The saturation field of the spin-(½, 3/2) Heisenberg chain

Each cell n ∈ ℤ has spins aₙ and bₙ of lengths ½ and 3/2 (ħ = 1), and

H = H₀ − h Sᶻ_total, with H₀ = Σₙ [aₙ·bₙ + bₙ·aₙ₊₁].

Bracket h_sat, the least h at which the polarized state is a ground state.

Upper bounds are rounded up, after adding a tiny safety margin.

The polarized state has ⟨H₀⟩ = 1.5 per cell. A magnon (one spin lowered by a step) of momentum k costs an eigenvalue of h + T, where the Hermitian matrix T has

T_aa = −3, T_bb = −1, T_ab = 0.5√3 (1 + e^(−ik)).

With u = cos k, det(h + T) = h² − 4h − 1.5u + 1.5. This is h(h − 4) at k = 0 and (h − 3)(h − 1) at k = π. Over all k, the largest root in h occurs at k = 0. Below it a magnon lowers the energy, so h_sat ≥ h₁ = 4, where det(h + T) = −1.5(u − 1).

For each spin let ν = s − Sᶻ and β = S⁺/√(2s). Then, summing the quadratic form over sites, H = const + β†(h + T)β + V, with

V = Σₙ [ν(aₙ)ν(bₙ) + ν(bₙ)ν(aₙ₊₁) + (h − 1) ν(bₙ)(ν(bₙ) − 1)/3].

At h = 4, with |A|² = A†A, β†(h + T)β = Σₙ [(1/2) |a⁺ₙ + b⁺ₙ|² + (1/2) |b⁺ₙ + a⁺ₙ₊₁|²]. Every part is nonnegative at h₁, so h_sat = h₁ exactly.

For comparison, H is the sum of the translates of

K = a₁·b₁ + b₁·a₂ − h[(1/2) (aᶻ₁ + aᶻ₂) + bᶻ₁],

whose polarized state lies below all its states with 1, 2, 3 and 4 magnons beyond h ≈ 4.00000, 3.457, 1.600 and 0.762 respectively (no larger number needs more than the highest of these), so h_sat ≤ 4.00001.

With coupling g on bₙ·aₙ₊₁, the cluster b₁…b₃ confirms each h₁ as h_sat to 0.00001:

g | h₁ | reached at
−1 | √3 ≈ 1.7321 | k = π
0.25 | 2.5 | k = 0
0.5 | 3 | k = 0
1.5 | 5 | k = 0
2 | 6 | k = 0
3 | 8 | k = 0